The order of the low levels of two electrons on charges 3/2, 1 and 1 (equilateral triangle, R = 1.25 bohr)

Two electrons move in the continuum around fixed point charges: X(1), X(2) and X(3) form an equilateral triangle of side R, where R = 1.25. In atomic units Ĥ = h₁ + h₂ + 1/r₁₂, with h = −∇²/2 − (3/2)/r_X(1) − 1/r_X(2) − 1/r_X(3). Energies omit the Coulomb energy among the centres, 1/1.25 + 2·(3/2)/1.25 = 3.2. The point group is C2v, with X(1) at (0, 0, 0.62), X(2) at (0, 0.63, −0.46) and X(3) at (0, −0.63, −0.46). Levels are numbered 1¹A₁, 2¹A₁, … in each sector. How much of their order can be proved?

Bounds are rounded outwards (lower ones down, upper ones up). Gaps come from the printed numbers.

The states of h below −0.29 are counted by the eigenvalues above 1 of its Birman–Schwinger kernel. Expanding that in 1518 Sturmians, with a bound on the rest, shows that eigenvalue number 31 is at most 0.939, so there are only 30: 13×a₁ + 7×b₂ + 7×b₁ + 3×a₂. Gaussian orbitals |i⟩ approximate those, and 4×a₁ + 2×b₂ + a₂ + 2×b₁ more allow for correlation. Bounds on their residuals prove h ≥ Σ eᵢ|i⟩⟨i| − 0.29(1 − P), where P projects on all 39. These are the main ones used below, with their radius about the centre of charge, their mean inverse distance from each kind of centre (which shows where they sit) and their e:

orbital | √⟨r²⟩ | ⟨1/r_X(1)⟩ | ⟨1/r_X(2)⟩ | e
1a₁ | 1.00 | 1.43 | 1.04 | −2.8841
2a₁ | 1.52 | 1.03 | 0.86 | −1.6466
1b₂ | 1.66 | 0.68 | 0.88 | −1.4871
1b₁ | 1.96 | 0.63 | 0.60 | −1.2394
3a₁ | 2.8 | 0.53 | 0.46 | −1.0182
4a₁ | 3.3 | 0.43 | 0.42 | −0.7241

Without repulsion a configuration has its bare energy, the sum of its e. A state with an electron outside P is only known to lie above −2.8841 − 0.29 = −3.1741, a ceiling on every bound from these orbitals. Bazley's projection restores part of the repulsion: by Cauchy–Schwarz, 1/r₁₂ is at least the operator that is (Q r₁₂ Q)⁻¹ on a set Q of configurations and 0 elsewhere, so that replacement lowers every level. Here Q holds all 1521 products, and the true Ĥ in the same space gives upper bounds (13 s). Each gap is relative to the level's distance below the one-electron ion at −2.883.

level | leading configuration (uncertified) | its bare energy | lower | upper | gap
1¹A₁ | (1a₁)² 96% | −2.8841 − 2.8841 = −5.7682 | −4.881 | −4.835 | 2.4%
1³A₁ | 1a₁ 2a₁ 97% | −2.8841 − 1.6466 = −4.5307 | −3.958 | −3.946 | 1.1%
1³B₂ | 1a₁ 1b₂ 97% | −2.8841 − 1.4871 = −4.3712 | −3.822 | −3.811 | 1.2%
2¹A₁ | 1a₁ 2a₁ 86% | −2.8841 − 1.6466 = −4.5307 | −3.754 | −3.708 | 5.6%
1¹B₂ | 1a₁ 1b₂ 88% | −2.8841 − 1.4871 = −4.3712 | −3.691 | −3.661 | 3.9%
1³B₁ | 1a₁ 1b₁ 95% | −2.8841 − 1.2394 = −4.1235 | −3.622 | −3.614 | 1.1%
1¹B₁ | 1a₁ 1b₁ 87% | −2.8841 − 1.2394 = −4.1235 | −3.556 | −3.537 | 2.9%
2³A₁ | 1a₁ 3a₁ 94% | −2.8841 − 1.0182 = −3.9023 | −3.514 | −3.508 | 0.96%
3¹A₁ | 1a₁ 3a₁ 85% | −2.8841 − 1.0182 = −3.9023 | −3.470 | −3.453 | 3.0%
3³A₁ | 1a₁ 4a₁ 65% | −2.8841 − 0.7241 = −3.6082 | −3.293 | −3.284 | 2.2%

The same calculation puts every other level at −3.269 or above, so exactly 5·1 + 5·3 = 20 states lie lower, counting each level's spin and spatial degeneracy. The proved order is 1¹A₁ < 1³A₁ < 1³B₂ < 2¹A₁ < 1¹B₂ < 1³B₁ < 1¹B₁ < 2³A₁ < 3¹A₁ < 3³A₁. Repulsion puts 1³B₂ below 2¹A₁, although 1a₁ 1b₂ starts 0.1595 above 1a₁ 2a₁.

Separate Temple–Lehmann bounds with correlated Gaussians narrow 1¹A₁ to [−4.84011623, −4.84011106], 1³A₁ to [−3.9483939, −3.9483437], 1³B₂ to [−3.8128819, −3.8128354], 2¹A₁ to [−3.71641, −3.71628] and 3¹A₁ to [−3.45700, −3.45679].

Where one configuration makes up at least half of both a triplet and a singlet of the same symmetry, the best of these enclosures test Hund's rule. The means are those of the pure configuration in each spin:

configuration | levels | ⟨r₁₂⟩ | ⟨1/r₁₂⟩ | singlet − triplet | lower level
1a₁ 2a₁ | 1³A₁, 2¹A₁ | 1.90, 1.44 | 0.610, 0.951 | [0.2319337, 0.2321139] | triplet
1a₁ 1b₂ | 1³B₂, 1¹B₂ | 1.98, 1.62 | 0.588, 0.819 | [0.1218354, 0.1518819] | triplet
1a₁ 1b₁ | 1³B₁, 1¹B₁ | 2.15, 1.91 | 0.545, 0.684 | [0.058, 0.085] | triplet
1a₁ 3a₁ | 2³A₁, 3¹A₁ | 2.74, 2.68 | 0.423, 0.515 | [0.05100, 0.05721] | triplet